Free energy of the spin-½ XY ferromagnet in a field on the CdSO₄ net at T = 4

The infinite CdSO₄ net has sites A and B in each cell (x,y,z). The bonds are A–A(0,1,0), A–B, A–B(0,0,−1), B–B(1,0,0) and their translates, where a bare letter means cell 0. Each site has Pauli matrices X, Y, Z, and H is the sum of −XᵢXⱼ − YᵢYⱼ over bonds and −Zᵢ over sites. Bound f = −T ln tr e^(−H/T) per site.

Bounds are rounded outwards (lower ones down, upper ones up). Gaps and their scale Δ come from the printed numbers, and Δ is rounded up.

Cover the lattice with copies of a tile of N sites. The product of their Gibbs states gives Nf ≤ −T ln tr e^(−H_tile/T) + ⟨cut bonds⟩ (Gibbs–Bogoliubov). For a lower bound, put bonds related by H's symmetries in one class, and divide each coupling in the tile by the share of its class that the tiles keep. H is then the mean of that tiling's symmetric images, and as f is concave in H, Nf is at least the scaled tile's free energy.

The tile 1 = A, 2 = B has these levels, with Sᶻ = ΣZᵢ/2.
Sᶻ = 0: on ↑↓, ↓↑, [0, −2; −2, 0] gives −2, 2
Sᶻ = ±1: 0
These are without the field, which adds −2 Sᶻ.
The trace is 2e^(1/2) + 2e^(−1/2) ≈ 4.5105, and the cut bonds average zero, so f ≤ −3.0128. It lacks a class of bond, and so gives no lower bound.

The tile 1 = A(0,−1,0), 2 = B(0,−1,0), 3 = A, 4 = B, repeated by (1,0,0), (0,2,0) and (0,0,1), has these levels.
Sᶻ = 0: on ↑↑↓↓, ↑↓↑↓, ↑↓↓↑, ↓↑↑↓, ↓↑↓↑, ↓↓↑↑, [0, 0, 0, −2, 0, 0; 0, 0, −2, −2, 0, 0; 0, −2, 0, 0, −2, −2; −2, −2, 0, 0, −2, 0; 0, 0, −2, −2, 0, 0; 0, 0, −2, 0, 0, 0] gives −2√5, −2, 0 (×2), 2, 2√5
Sᶻ = ±1: on ↑↑↑↓, ↑↑↓↑, ↑↓↑↑, ↓↑↑↑, [0, −2, 0, 0; −2, 0, 0, −2; 0, 0, 0, −2; 0, −2, −2, 0] gives −1 − √5, 1 − √5, −1 + √5, 1 + √5
Sᶻ = ±2: 0
These are without the field, which adds −2 Sᶻ.
The trace is e^(1.31) + e^(1.12) + e^(1) + e^(0.81) + e^(1/2) + … ≈ 21.524, so f ≤ −3.0691. Scaling 1–2, 3–4 by 2 and 1–3 by 4 makes the trace e^(2.91) + e^(2.83) + e^(2) + e^(1.91) + e^(1) + … ≈ 59.91, so f ≥ −4.0929.

These are the bounds from the most compact tiles found, with times that leave out that search.
N | bonds kept | f ≥ | f ≤ | time
2 | 1 of 4 | – | −3.0128 | <0.01 s
4 | 3 of 8 | −4.0929 | −3.0691 | 0.01 s
6 | 5 of 12 | −3.9033 | −3.0873 | 0.02 s
8 | 8 of 16 | −3.7543 | −3.1255 | 0.04 s
12 | 13 of 24 | −3.6903 | −3.1430 | 2 s

Now order the sites by z, then y, then x, then letter. Give each a shield, a few earlier sites, and let h be its bonds to earlier sites plus its field. By strong subadditivity, f is at least the mean over sites of ⟨h⟩ − T[S(site and shield) − S(shield)]. Each term alone is at least −T ln λmax(R), where R is e^(−h/T) traced over the site.
A has the earlier neighbours A(0,−1,0), B(0,0,−1), and R has eigenvalues 2.063, 2.305, 2.348, 2.589. Its shield then grows by B(−1,0,0), B(0,1,−1), B(0,2,−1).
B has the earlier neighbours A, B(−1,0,0), and R has eigenvalues 2.063, 2.305, 2.348, 2.589. Its shield then grows by B(0,−1,0), A(1,−1,0), B(1,0,−1).
So −2 ln(2.589 × 2.589) gives f ≥ −3.81. The Markov entropy decomposition instead minimizes that mean over density matrices that agree wherever their images under H's symmetries overlap, with shields grown to k sites. Its gap to the best tiling's f ≤ −3.1430 is given relative to Δ = 0.603, the most that the best lower bound lets f lie below −T ln 2.
k | unknown averages | f ≥ | gap/Δ | time
2 | 11 | −3.5589 | 69% | 0.2 s
3 | 65 | −3.4350 | 48% | 0.2 s
4 | 261 | −3.3956 | 42% | 0.8 s
5 | 1020 | −3.3752 | 39% | 7 s

These are some uncertified averages in the density matrices that attain those bounds, with a dash where none of them holds the sites.
average | k = 2 | k = 3 | k = 5
⟨XX⟩ on A, A(0,1,0) | 0.320 | 0.285 | 0.245
⟨XX⟩ on A, B | 0.320 | 0.282 | 0.246
⟨Z⟩ on A | 0.182 | 0.191 | 0.196
⟨XX⟩ on A, B(−1,0,0) | 0.561 | 0.272 | 0.112
⟨XX⟩ on A(0,−1,0), B(−1,0,0) | – | 0.463 | 0.097
⟨XX⟩ on B(0,0,−1), B(−1,0,0) | – | 0.463 | 0.091
⟨XX⟩ on B, B(0,−1,0) | – | 0.096 | 0.091
⟨XX⟩ on B(−1,0,0), B(0,−1,0) | – | 0.124 | 0.214

With translations as the only lattice symmetry, k = 3 gives −3.4914. For comparison, the high-temperature series −T ln 2 − (5/2)T⁻¹ + (53/12)T⁻³ is no bound. It is set beside the bounds on f here.
T | k = 3 ≥ | tiles ≤ | series
16 | −11.249 | −11.188 | −11.246
8 | −5.869 | −5.739 | −5.849
4 | −3.435 | −3.143 | −3.329
2 | −2.619 | −2.029 | −2.084
1 | −2.537 | −1.649 | 1.224